Effective mass along ∇y from the ground state's density, in a base-centred monoclinic lattice with space group Cm

In the infinite continuum, H = −∇² + (∇²√ρ)/√ρ has ground state √ρ, where

ρ = 1 + 0.5 C₁ − 0.15 C₂ + 0.25 C₃
C₁ = cos x cos y
C₂ = cos z
C₃ = sin(x − z) cos y

The coordinates are the phases of the reciprocal basis vectors, in which ∇² = ∂x² + 0.5∂x∂z + 0.75∂y² + 2∂z². For small k along ∇y the lowest band is φ|k|². Bound φ = m/m*, which is also a mean-field condensate's superfluid fraction at this density.

Bounds are rounded outwards (lower ones down, upper ones up). Percentages come from the printed numbers.

For periodic u, the state √ρ exp(iκ(y + u)) has energy κ²J, where J = ⟨ρ|∇(y + u)|²⟩ is a mean over the cell. The best u is exact to order κ², so φ = min J/0.75. Subdividing the cell proves 0.19 ≤ ρ ≤ 1.81, so φ ≥ 0.19. By Cauchy–Schwarz, any conserved current also gives a lower bound. A uniform one gives φ ≥ 1/⟨1/ρ⟩ ≥ 0.88, and straight streamlines (Leggett) the mean of each line's harmonic mean, φ ≥ 0.91. At fixed y, ρ averages to 1, so no u(y) improves on φ ≤ 1.

Any u has a residual r = ∇·ρ∇(y + u), and correcting it would lower J by exactly ⟨r (−∇·ρ∇)⁻¹ r⟩. Replacing ρ there by its extremes puts the minimum between J − R/0.19 and J − R/1.81, where R = ⟨r (−∇²)⁻¹ r⟩. These eleven waves are needed, with −∇²f = tf:

wave | t | mean square
f₁ = cos x sin y | 1.75 | 1/4
f₂ = sin(x − z) sin y | 3.25 | 1/4
f₃ = sin x sin y | 1.75 | 1/4
f₄ = sin 2y | 3 | 1/2
f₅ = cos(x − z) sin y | 3.25 | 1/4
f₆ = cos(x + z) sin y | 4.25 | 1/4
f₇ = sin 2y sin z | 5 | 1/4
f₈ = cos 2x sin 2y | 7 | 1/4
f₉ = sin(2x − z) sin 2y | 8 | 1/4
f₁₀ = sin(x − 2z) sin y | 8.75 | 1/4
f₁₁ = cos(2x − 2z) sin 2y | 13 | 1/4

∇y·∇C₁ = −0.75 f₁, ∇y·∇C₂ = 0 and ∇y·∇C₃ = −0.75 f₂. So u = 0 has r = −0.375 f₁ − 0.1875 f₂ and R = 0.375²×(1/4)/1.75 + 0.1875²×(1/4)/3.25 ≈ 0.02279, giving 0.840 ≤ φ ≤ 0.984, which gains nothing from below. Next vary u in f₁ and f₂.

−∇·(C₁∇f₁) = (3/8) f₄ + (7/8) f₈
−∇·(C₂∇f₁) = (3/4) f₅ + f₆
−∇·(C₃∇f₁) = −(7/16) f₇ + (13/16) f₉
−∇·(C₁∇f₂) = −(13/16) f₇ + (19/16) f₉
−∇·(C₂∇f₂) = (3/4) f₃ + (5/2) f₁₀
−∇·(C₃∇f₂) = (3/8) f₄ − (13/8) f₁₁

With coefficients c₁ and c₂, J = 0.75 + 0.1875 c₁ + 0.09375 c₂ + 0.4375 c₁² + 0.8125 c₂². Near its minimum, u = −0.21 f₁ − 0.06 f₂ has J ≈ 0.72722 and
r = −0.0075 f₁ + 0.0075 f₂ − 0.00675 f₃ + 0.045 f₄ − 0.023625 f₅ − 0.0315 f₆ − 0.04734375 f₇ + 0.091875 f₈ + 0.07828125 f₉ − 0.0225 f₁₀ − 0.024375 f₁₁.
Then R ≈ 0.00109 (its largest parts being 31% from f₄, 28% from f₈ and 18% from f₉), so 0.9619 ≤ φ ≤ 0.9689. The best u has the symmetry of ∇y·∇ρ, and all such waves up to a cutoff give:

symmetrized waves in u | J/0.75 ≤ | φ ≥ | φ ≤ | width/(1 − φ) | time
5 with t ≤ 3.25 | 0.9691 | 0.9638 | 0.9686 | 15% | 0.9 ms
11 with t ≤ 7 | 0.9684 | 0.9662 | 0.9682 | 6.2% | 0.6 ms
27 with t ≤ 10.25 | 0.96793 | 0.96758 | 0.96790 | 0.99% | 1 ms
62 with t ≤ 19 | 0.967848 | 0.967793 | 0.967843 | 0.16% | 1 ms
139 with t ≤ 31.25 | 0.9678337 | 0.9678274 | 0.9678330 | 0.017% | 3 ms
310 with t ≤ 53 | 0.96783181 | 0.96783141 | 0.96783177 | 0.0011% | 7 ms

So 1.03323741 ≤ m*/m ≤ 1.03323781. Second order in ρ − 1 gives 1 − 0.02279/0.75, which is provably too high, by about 5.5% of 1 − φ. Along ∇x, φ lies in [0.9587, 0.9588], so that direction is heavier. Along ∇z, φ lies in [0.9788, 0.9789], so that direction is lighter.

Changing the modulation gives:

ρ | second order | certified φ
1 + 0.25 C₁ − 0.075 C₂ + 0.125 C₃ | 0.9924 | [0.9923, 0.9924]
1 − 0.15 C₂ + 0.25 C₃ | 0.9964 | [0.9963, 0.9964]
1 + 0.5 C₁ + 0.25 C₃ | 0.9696 | [0.9680, 0.9681]
1 + 0.5 C₁ − 0.15 C₂ | 0.9732 | [0.9721, 0.9722]